An exciton in a polarizable monolayer

The Rytova–Keldysh attraction with screening length r₀ = 5 is v = ∫₀^∞ e^(−t) dt/√(r² + 25t²). In excitonic units the relative motion in the continuum plane has H = −½∇² + V, with V = −v. Enclose E, the second level with angular momentum m = 2.

Bounds are rounded outwards (lower ones down, upper ones up), and coefficients so as to lower each tangent and raise the parabola. Gaps and percentages come from the printed numbers.

On radial functions, with measure r dr, H = −½(d²/dr² + (1/r)d/dr) + 2/r² + V. Near 0, v ≈ 0.2 ln(5.615/r) + 0.04r, and far out v ≈ 1/r − 25/r³. Since V ≥ −1/r, the Coulomb level with one node, n = 7/2, gives E ≥ −1²/(2·3.5²) = −2/49. V is convex in 1/r, so it lies above its tangent at r = 15, −0.00661 − 0.8315/r. Hence E ≥ −0.00661 − 0.8315²/(2·3.5²) ≥ −0.03484. V is concave in r², so it lies below the parabola −0.05314 + 0.00002351r² that touches at r = 27. Its frequency is ω = √0.00004702, so E ≤ −0.05314 + 5ω ≤ −0.01885.

Some values, each from the unrounded v:
r | r·v | V | tangent | parabola
0.6 | 0.281 | −0.469 | −1.39 | −0.0531
2 | 0.538 | −0.269 | −0.422 | −0.0530
5 | 0.755 | −0.151 | −0.173 | −0.0526
10 | 0.881 | −0.0881 | −0.0898 | −0.0508
20 | 0.955 | −0.0477 | −0.0482 | −0.0437
30 | 0.977 | −0.0326 | −0.0343 | −0.0320
50 | 0.991 | −0.0198 | −0.0232 | 0.00564
100 | 0.998 | −0.00998 | −0.0149 | 0.182

Temple's E ≥ ⟨H⟩ − variance/(ρ − ⟨H⟩) needs a floor ρ under all but two levels of m = 2. The tangent at r = 22, with n = 9/2, gives −0.00284 − 0.8988²/(2·4.5²) ≥ −0.02279. That is used as ρ.

Lehmann's and Ritz's bounds from r² (1 + αr)exp(−αr), with a geometric sequence of α chosen afresh in each row. The moments (uncertified) are Ritz's, and the variance is that of the mixture with the highest Temple bound. Gaps are relative to the binding at the best upper bound.
functions | first α | ratio | ⟨r⟩ | ⟨v⟩ | variance | lower | upper | gap/binding | seconds, given the α
2 | 0.24 | 1.3 | 20.5 | 0.0574 | 1.0e-6 | −0.03148 | −0.03135 | 0.0041 | 0.006
3 | 0.24 | 1.2 | 21.1 | 0.0556 | 6.3e-7 | −0.031449 | −0.031382 | 0.0021 | 0.008
4 | 0.2 | 1.2 | 21.2 | 0.0555 | 5.4e-7 | −0.031432 | −0.031383 | 0.0016 | 0.007
6 | 0.2 | 1.2 | 21.2 | 0.0555 | 4.4e-8 | −0.0313908 | −0.0313860 | 1.5e-4 | 0.009
9 | 0.2 | 1.2 | 21.2 | 0.0555 | 1.2e-9 | −0.03138626 | −0.03138612 | 4.5e-6 | 0.01
13 | 0.2 | 1.2 | 21.2 | 0.0555 | 1.3e-11 | −0.0313861222 | −0.0313861207 | 4.8e-8 | 0.02

So −0.0313861222 ≤ E ≤ −0.0313861207. Half of the variance comes from r < 6.7 with two functions, and from r < 0.41 with 13. Relative to the binding energy, the earlier lower bounds fall short of the best upper one by 30% (Coulomb) and 11% (tangent). With reduced mass 0.2 and mean permittivity 2, the units are 0.529 nm and 1360 meV, and the binding is about 42.7 meV.

Some low levels:
m, level | tangent | parabola | lower | upper
0, 1 | −0.2626 | −0.1576 | −0.211895 | −0.211894
1, 1 | −0.1071 | −0.0768 | −0.097623 | −0.097622
0, 2 | −0.1071 | −0.0441 | −0.076350 | −0.076339
2, 1 | −0.0577 | −0.0441 | −0.054712 | −0.054711
1, 2 | −0.0577 | −0.0278 | −0.047990 | −0.047985
0, 3 | −0.0577 | −0.01885 | −0.040026 | −0.040014
So 2p lies at least 0.0212 below 2s, with which 1/r makes it degenerate. The first two s levels' upper bounds give binding energies in the ratio 2.8, against 9 for 1/r.